Density-matrix bounds for FCS⁺ as F–C–S bends, (4e, 4o)

The model geometry is linear, with these bond lengths in Å: C–F 1.21; C–S 1.49. From there the angle F–C–S is set to θ = 90°, 105°, 120°, 135°, 150°, 165° and 180°. At each point H is the Coulomb Hamiltonian of 4 electrons in the 4 natural orbitals of a ¹A′ CASSCF/cc-pVDZ solution, with 13 inner orbitals (11 a′, 2 a″) kept full. This finite model is defined by its integrals in double precision, and its lower bounds say nothing about the continuum.

Orbitals at 165° (Cs labels; main atomic weights):
1 (a″): π(C–S); S 3p 63%, C 2p 34%
2 (a′): in-plane π(C–S); S 3p 59%, C 2p 32%
3 (a′): in-plane π*(C–S); C 2p 50%, S 3p 37%
4 (a″): π*(C–S); C 2p 56%, S 3p 35%

E(θ) is H's lowest singlet eigenvalue, in millihartree (mEh) from −534.457 hartree. The correlation energy will mean its depth below the restricted Hartree–Fock solution of H that is reached from Φ, the closed-shell determinant of these orbitals with most weight in that state. How do the lower bounds hold up along this path, and do MP2 or coupled cluster fall below them?

Energy bounds are rounded outwards (lower ones down, upper ones up), and MP2, CCSD and CCSD(T) energies towards E. The bounds' gaps, and the percentages that follow, come from the printed numbers.

⟨H⟩ is linear in the one- and two-electron density matrices (the moments), so its minimum under conditions that every state obeys is a lower bound, here certified in interval arithmetic. The minimizing moments are called the optimum. With annihilators a, occupations n = a†a and their total N, ⟨B†B⟩ ≥ 0 for any linear combination B of monomials aa (D), a†a† (Q) or a†a (G). For aaa (T1) or a†aa (T2), the three-electron terms cancel in ⟨B†B + BB†⟩ ≥ 0. The moments are spin-invariant, and obey the sum rules ⟨X(N − 4)⟩ = ⟨XS_z⟩ = 0 for X = 1 or a†a.

Full CI gives the trial state Ψ (¹A′), which is numerically exact, so the gaps below are the lower bounds' own slack.
θ | natural occupations | weight of Φ | correlation energy | E ≤
90° | 1.90 1.37 0.63 0.10 | 0.65 | 115 | 146.571
105° | 1.92 1.72 0.28 0.08 | 0.83 | 104 | 58.953
120° | 1.93 1.83 0.16 0.07 | 0.88 | 90.8 | −0.157
135° | 1.93 1.88 0.12 0.07 | 0.91 | 81.3 | −37.365
150° | 1.93 1.91 0.09 0.07 | 0.92 | 74.4 | −59.260
165° | 1.93 1.93 0.07 0.07 | 0.93 | 69.2 | −70.041
180° | 1.93 1.93 0.07 0.07 | 0.93 | 66.4 | −72.607

Lower bounds, with each gap as a share of the correlation energy:
θ | DQ | DQG | DQG+T1 | DQG+T1+T2
90° | −103 (217%) | 141.92 (4.0%) | 145.541 (0.90%) | 146.465 (0.092%)
105° | −174 (224%) | 52.67 (6.0%) | 56.52 (2.3%) | 58.199 (0.73%)
120° | −216 (238%) | −5.03 (5.4%) | −2.69 (2.8%) | −1.045 (0.98%)
135° | −238 (247%) | −41.17 (4.7%) | −39.67 (2.8%) | −38.224 (1.1%)
150° | −246.9 (252%) | −62.33 (4.1%) | −61.34 (2.8%) | −60.070 (1.1%)
165° | −247.8 (257%) | −72.66 (3.8%) | −71.975 (2.8%) | −70.823 (1.1%)
180° | −247.0 (263%) | −75.13 (3.8%) | −74.565 (2.9%) | −73.410 (1.2%)
mean seconds | 0.01 | 0.03 | 0.03 | 0.05

Next is the DQG optimum, uncertified. An eigenvalue is the least value of a condition's mean square over B with coefficients of norm 1 (– if above −10⁻⁵).
θ | DQG gap | largest difference from Ψ's occupations | T1 eigenvalue | T2 eigenvalue | gap closed by T1
90° | 4.651 | 0.011 | −0.017 | −0.024 | 78%
105° | 6.283 | 0.016 | −0.016 | −0.025 | 61%
120° | 4.873 | 0.017 | −0.0095 | −0.015 | 48%
135° | 3.805 | 0.013 | −0.0058 | −0.0094 | 39%
150° | 3.07 | 0.010 | −0.0037 | −0.0063 | 32%
165° | 2.619 | 0.0082 | −0.0019 | −0.0035 | 26%
180° | 2.523 | 0.0075 | −0.0014 | −0.0028 | 22%

At 90°, Ψ has the leading weights |2200⟩ 0.649, |2020⟩ 0.280, |1111⟩ 0.036 (digits are occupations of that point's natural orbitals, in order). The DQG optimum violates T1, for example on orbitals 2, 3 [mixed] and 4 [π*(C–S)]. Take B₁ = a₄↑a₃↓a₃↑, B₂ = a₄↑a₂↓a₂↑ and B₃ = a₄↑a₃↑a₂↓ (braces are anticommutators).
rounded mean of | Ψ | DQG
{B₁†, B₁} = n₃↑n₃↓n₄↑ + (1−n₃↑)(1−n₃↓)(1−n₄↑) = 1 − n₃↑ − n₃↓ − n₄↑ + n₃↑n₃↓ + n₃↑n₄↑ + n₃↓n₄↑ | 0.664 | 0.671
{B₂†, B₂} = n₂↑n₂↓n₄↑ + (1−n₂↑)(1−n₂↓)(1−n₄↑) | 0.299 | 0.309
{B₃†, B₃} = n₂↓n₃↑n₄↑ + (1−n₂↓)(1−n₃↑)(1−n₄↑) | 0.001 | −0.002
{B₁†, B₂} = [n₄↑ + (1−n₄↑)]a†₃↑a†₃↓a₂↓a₂↑ = a†₃↑a†₃↓a₂↓a₂↑ | −0.442 | −0.452
{B₁†, B₃} = −[n₃↑n₄↑ − (1−n₃↑)(1−n₄↑)]a†₃↓a₂↓ = (1 − n₃↑ − n₄↑)a†₃↓a₂↓ | 0.008 | −0.012
{B₂†, B₃} = −[n₂↓n₄↑ − (1−n₂↓)(1−n₄↑)]a†₂↑a₃↑ = (1 − n₂↓ − n₄↑)a†₂↑a₃↑ | −0.006 | −0.004
The last column's −0.002 for B₃ is already impossible, and the cross terms make it worse. For B = 2B₁ + 3B₂ + 4B₃, ⟨B†B + BB†⟩ = 4×0.671 + 9×0.309 − 16×0.002 − 12×0.452 − 16×0.012 − 24×0.004 = −0.279, against 0.043 in Ψ. Alone, this 3×3 block gives E ≥ 143.02, closing 24% of the gap.

At 105°, where the DQG gap is largest in mEh, Ψ has the leading weights |2200⟩ 0.827, |2020⟩ 0.117, |1111⟩ 0.030. The DQG optimum violates T1, for example on orbitals 1 [π(C–S)], 2 [in-plane π(C–S)], 3 [in-plane π*(C–S)] and 4 [π*(C–S)]. Take B₁ = a₄↓a₄↑a₁↑ and B₂ = a₄↑a₃↑a₂↓.
rounded mean of | Ψ | DQG
{B₁†, B₁} = n₁↑n₄↑n₄↓ + (1−n₁↑)(1−n₄↑)(1−n₄↓) = 1 − n₁↑ − n₄↑ − n₄↓ + n₁↑n₄↑ + n₁↑n₄↓ + n₄↑n₄↓ | 0.002 | 0.001
{B₂†, B₂} = n₂↓n₃↑n₄↑ + (1−n₂↓)(1−n₃↑)(1−n₄↑) | 0.002 | −0.002
{B₁†, B₂} = −[n₄↑ + (1−n₄↑)]a†₁↑a†₄↓a₃↑a₂↓ = −a†₁↑a†₄↓a₃↑a₂↓ | 0.002 | 0.007
The last column's −0.002 for B₂ is already impossible, and the cross term makes it worse. For B = B₁ − B₂, ⟨B†B + BB†⟩ = 0.001 − 0.002 − 2×0.007 = −0.015, against 0.000 in Ψ. Alone, this 2×2 block gives E ≥ 53.94, closing 20% of the gap.

At 165°, Ψ has the leading weights |2200⟩ 0.931, |1111⟩ 0.024, |2020⟩ 0.022. The DQG optimum violates T1, for example on orbitals 1 [π(C–S)], 2 [in-plane π(C–S)], 3 [in-plane π*(C–S)] and 4 [π*(C–S)]. Take B₁ = a₃↓a₃↑a₁↑ and B₂ = a₄↑a₃↑a₂↓.
rounded mean of | Ψ | DQG
{B₁†, B₁} = n₁↑n₃↑n₃↓ + (1−n₁↑)(1−n₃↑)(1−n₃↓) = 1 − n₁↑ − n₃↑ − n₃↓ + n₁↑n₃↑ + n₁↑n₃↓ + n₃↑n₃↓ | 0.0412 | 0.0469
{B₂†, B₂} = n₂↓n₃↑n₄↑ + (1−n₂↓)(1−n₃↑)(1−n₄↑) | 0.0066 | 0.0058
{B₁†, B₂} = [n₃↑ + (1−n₃↑)]a†₁↑a†₃↓a₄↑a₂↓ = a†₁↑a†₃↓a₄↑a₂↓ | −0.0164 | −0.0182
In the last column the cross term's size exceeds the Cauchy–Schwarz limit √(0.0469×0.0058) = 0.0165. For B = B₁ + 3B₂, ⟨B†B + BB†⟩ = 0.0469 + 9×0.0058 − 6×0.0182 = −0.0101, against 0.0022 in Ψ. Alone, this 2×2 block gives E ≥ −72.35, closing 12% of the gap.

MP2, CCSD (iterated from the CISD amplitudes) and CCSD(T) are floating-point values for the same H, on the restricted Hartree–Fock solution that Φ relaxes to. A value below a lower bound is marked with the first rung that shows it. Unmarked values lie above E.
θ | HOMO–LUMO gap (hartree) | MP2 | CCSD | CCSD(T)
90° | 0.33 | 227.5 | 158.4 | 134.9 < DQG
105° | 0.42 | 96.1 | 61.1 | 59.51
120° | 0.49 | 22.7 | 1.56 | 0.65
135° | 0.54 | −19.8 | −35.62 | −36.63
150° | 0.58 | −44.3 | −57.54 | −58.60
165° | 0.61 | −56.7 | −68.32 | −69.44
180° | 0.62 | −60.2 | −70.73 | −71.99
CCSD(T) is below this H's exact energy at 90°, by at least 146.465 − 134.9 = 11.565 mEh (10% of the correlation energy).

One point's lower bound and another's upper bound enclose E(90°) − E(180°), which the trial energies put at 219.178.
conditions | at least | at most | width over that
DQG | 141.92 − (−72.607) = 214.527 | 146.571 − (−75.13) = 221.701 | 3.3%
DQG+T1 | 145.541 − (−72.607) = 218.148 | 146.571 − (−74.565) = 221.136 | 1.4%
DQG+T1+T2 | 146.465 − (−72.607) = 219.072 | 146.571 − (−73.410) = 219.981 | 0.41%
DQG+T1 proves that 180° is the lowest of these points in this orbital space, whereas DQG cannot rule out 165°.